Ground-state bootstrap of a soft mode with two components

On the whole of ℝ², with ħ = 1, H = ½(p_x² + p_y²) + V and
  V = −(x² + y²) + 0.25(x² + y²)² − 3x²y² + 0.5(x² + y²)³ − 0.5(x + y).
Bound the ground energy E₀ on both sides.

Bounds, including derived ones, are rounded outwards (lower ones down, upper ones up). Widths and growth factors come from the printed numbers, and keep two significant digits.

Expanded, V = 0.5x⁶ + 1.5x⁴y² + 1.5x²y⁴ + 0.5y⁶ + 0.25x⁴ − 2.5x²y² + 0.25y⁴ − x² − y² − 0.5x − 0.5y. The ground state is invariant under (x, y) → (y, x). The partial derivatives of V are
  V_x = 3x⁵ + 6x³y² + 3xy⁴ + x³ − 5xy² − 2x − 0.5
  V_y = 3x⁴y + 6x²y³ + 3y⁵ − 5x²y + y³ − 2y − 0.5
Stationarity, ⟨[H, O]⟩ = 0, gives
  O = xp_x: ⟨p_x²⟩ = 3⟨x⁶⟩ + 6⟨x⁴y²⟩ + 3⟨x²y⁴⟩ + ⟨x⁴⟩ − 5⟨x²y²⟩ − 2⟨x²⟩ − 0.5⟨x⟩
  O = p_x: 3⟨x⁵⟩ + 6⟨x³y²⟩ + 3⟨xy⁴⟩ + ⟨x³⟩ − 5⟨xy²⟩ − 2⟨x⟩ − 0.5 = 0
So E₀ = ⟨ε⟩, with ε = 2x⁶ + 6x⁴y² + 6x²y⁴ + 2y⁶ + 0.75x⁴ − 7.5x²y² + 0.75y⁴ − 2x² − 2y² − 0.75x − 0.75y.

Every state has ⟨O†O⟩ ≥ 0, and the ground state also has ⟨O†[H, O]⟩ ≥ 0, as O cannot lower its energy. For O = ∂_x + W, with a polynomial W, these are ⟨P⟩ ≥ 0 and ⟨N⟩ ≥ 0, where
  P = xV_x + W² − W_x, N = ½V_xx − 2WV_x + 0.5|∇W|², and likewise in the other variables.

From below:
  O = ∂_x − 0.38 + 0.48x + 0.02y + 0.19x² + 0.01y² + 0.91x³ + 0.05x²y + 0.19xy² − 0.01y³: P₁ = 3.8281x⁶ + 0.091x⁵y + 6.3483x⁴y² + 0.0008x³y³ + 3.0351x²y⁴ − 0.0038xy⁵ + 0.0001y⁶ + 0.3458x⁵ + 0.019x⁴y + 0.0904x³y² − 0.0028x²y³ + 0.0038xy⁴ − 0.0002y⁵ + 1.9097x⁴ + 0.0844x³y − 4.8118x²y² − 0.002xy³ − 0.0003y⁴ − 0.5092x³ − 0.0304x²y − 0.1348xy² + 0.008y³ − 4.644x² − 0.0808xy − 0.1972y² − 1.2448x − 0.0152y − 0.3356
  O = ∂_y − 0.38 + 0.02x + 0.48y + 0.01x² + 0.19y² − 0.01x³ + 0.19x²y + 0.05xy² + 0.91y³: P₂ = 0.0001x⁶ − 0.0038x⁵y + 3.0351x⁴y² + 0.0008x³y³ + 6.3483x²y⁴ + 0.091xy⁵ + 3.8281y⁶ − 0.0002x⁵ + 0.0038x⁴y − 0.0028x³y² + 0.0904x²y³ + 0.019xy⁴ + 0.3458y⁵ − 0.0003x⁴ − 0.002x³y − 4.8118x²y² + 0.0844xy³ + 1.9097y⁴ + 0.008x³ − 0.1348x²y − 0.0304xy² − 0.5092y³ − 0.1972x² − 0.0808xy − 4.644y² − 0.0152x − 1.2448y − 0.3356
  ε − 0.5P₁ − 0.5P₂ = 0.0859x⁶ − 0.0436x⁵y + 1.3083x⁴y² − 0.0008x³y³ + 1.3083x²y⁴ − 0.0436xy⁵ + 0.0859y⁶ − 0.1728x⁵ − 0.0114x⁴y − 0.0438x³y² − 0.0438x²y³ − 0.0114xy⁴ − 0.1728y⁵ − 0.2047x⁴ − 0.0412x³y − 2.6882x²y² − 0.0412xy³ − 0.2047y⁴ + 0.2506x³ + 0.0826x²y + 0.0826xy² + 0.2506y³ + 0.4206x² + 0.0808xy + 0.4206y² − 0.12x − 0.12y + 0.3356
This is 0.31 plus a sum of squares, whose exact Gram matrix has size 10.
Hence E₀ ≥ 0.31.

From above:
  O = ∂_x + 3.9x − 0.1y + 0.2xy − 0.2y² − 0.2x²y + 0.2y³: N₃ = 1.2x⁷y + 1.2x⁵y³ − 1.2x³y⁵ − 1.2xy⁷ − 1.2x⁶y + 1.2x⁵y² − 2.4x⁴y³ + 2.4x³y⁴ − 1.2x²y⁵ + 1.2xy⁶ − 23.4x⁶ + x⁵y − 46.8x⁴y² − 1.2x³y³ − 23.4x²y⁴ + 2.6xy⁵ − 0.4x⁴y + 0.4x³y² + 2x²y³ − 2xy⁴ − 0.28x⁴ − 0.6x³y + 47.96x²y² − 0.2xy³ + 1.68y⁴ − 0.04x³ + 0.68x²y − 0.76xy² − 0.04y³ + 17.14x² − 1.84xy − 2.66y² + 3.88x + 0.72y + 6.61
  O = ∂_y − 0.1x + 3.9y − 0.2x² + 0.2xy + 0.2x³ − 0.2xy²: N₄ = −1.2x⁷y − 1.2x⁵y³ + 1.2x³y⁵ + 1.2xy⁷ + 1.2x⁶y − 1.2x⁵y² + 2.4x⁴y³ − 2.4x³y⁴ + 1.2x²y⁵ − 1.2xy⁶ + 2.6x⁵y − 23.4x⁴y² − 1.2x³y³ − 46.8x²y⁴ + xy⁵ − 23.4y⁶ − 2x⁴y + 2x³y² + 0.4x²y³ − 0.4xy⁴ + 1.68x⁴ − 0.2x³y + 47.96x²y² − 0.6xy³ − 0.28y⁴ − 0.04x³ − 0.76x²y + 0.68xy² − 0.04y³ − 2.66x² − 1.84xy + 17.14y² + 0.72x + 3.88y + 6.61
  −ε − 0.1N₃ − 0.1N₄ − 0.04V_x − 0.04V_y = 0.34x⁶ − 0.36x⁵y + 1.02x⁴y² + 0.24x³y³ + 1.02x²y⁴ − 0.36xy⁵ + 0.34y⁶ − 0.12x⁵ + 0.12x⁴y − 0.48x³y² − 0.48x²y³ + 0.12xy⁴ − 0.12y⁵ − 0.89x⁴ + 0.08x³y − 2.092x²y² + 0.08xy³ − 0.89y⁴ − 0.032x³ + 0.208x²y + 0.208xy² − 0.032y³ + 0.552x² + 0.368xy + 0.552y² + 0.37x + 0.37y − 1.282
This is −1.85 plus a sum of squares, whose exact Gram matrix has size 10.
Hence E₀ ≤ 1.85.

Give weight 1 to x and y and weight 3 to each momentum. Both conditions, for all O up to a total weight, and stationarity, for products of two such O, form a semidefinite program in the moments. Its least and greatest ⟨H⟩ bound E₀, and its duals are checked exactly. The width between the bounds is relative to the zero-point energy, E₀ − min V ≈ 2.34.

constraints | free moments | lower | upper | width | seconds
⟨V⟩ with position moments only | 15 | −1.8537 | none | — | 0.02
weight 3, without ⟨O†[H, O]⟩ ≥ 0 | 14 | 0.32 | none | — | 0.03
weight 3 (12 operators) | 19 | 0.32 | 1.52 | 0.51 | 0.06
weight 4 (21 operators) | 34 | 0.431 | 0.570 | 0.059 | 0.1
weight 5 (33 operators) | 52 | 0.4870 | 0.506 | 0.0081 | 0.3
weight 6 (51 operators) | 70 | 0.49080 | 0.49161 | 3.5×10⁻⁴ | 0.8
weight 7 (75 operators) | 97 | 0.4910502 | 0.4910532 | 1.3×10⁻⁶ | 2
weight 8 (105 operators) | 130 | 0.49105150 | 0.49105154 | 1.7×10⁻⁸ | 8

Trial states give E₀ ≤ 0.504 (Hartree product) and E₀ ≤ 0.49105152 (44 oscillator states a variable). The bootstrap's upper bound passes the first at weight 6.

With constraints left out at weight 6, each bound's distance from the opposite end of the best interval, [0.49105150, 0.49105152], grows by the factor in brackets:

restriction | lower | upper
momenta appear in no product | 0.471 (×80) | 1.28 (×1400)
no product of two momenta | 0.49065 (×1.6) | 0.4923 (×2.2)
no O above weight 3 mixes variables | 0.478 (×52) | 0.573 (×150)
⟨O†O⟩ only without momenta | 0.24 (×1000) | 0.78 (×520)
⟨O†[H, O]⟩ ≥ 0 only to weight 5, stationarity kept | 0.49027 (×3.1) | 0.4921 (×1.9)

The same constraints bound other means. The further columns are uncertified.

mean of | certified at weight 6 | a loose optimum at weight 3, without ⟨O†[H, O]⟩ ≥ 0 | Hartree product state
x | [0.2291, 0.2309] | 0.24 | 0.22
x² | [0.37001, 0.37065] | 0.44 | 0.36
xy | [0.04716, 0.04796] | 0.034 | 0.050
x⁴ | [0.31962, 0.32032] | 0.33 | 0.31
p_x² | [0.9205, 0.9220] | 0.93 | 0.93

The covariance of x and y is in [−0.0062, −0.0045], so they are anticorrelated. The variance of x is at least 0.316, so the dipole sum rule makes its polarizability at least 4 × 0.316² ≥ 0.399. The harmonic approximation min V + ½Σω, with min V ≈ −1.854 and ω ≈ 2.93, 4.05, gives 1.636, which is provably too high.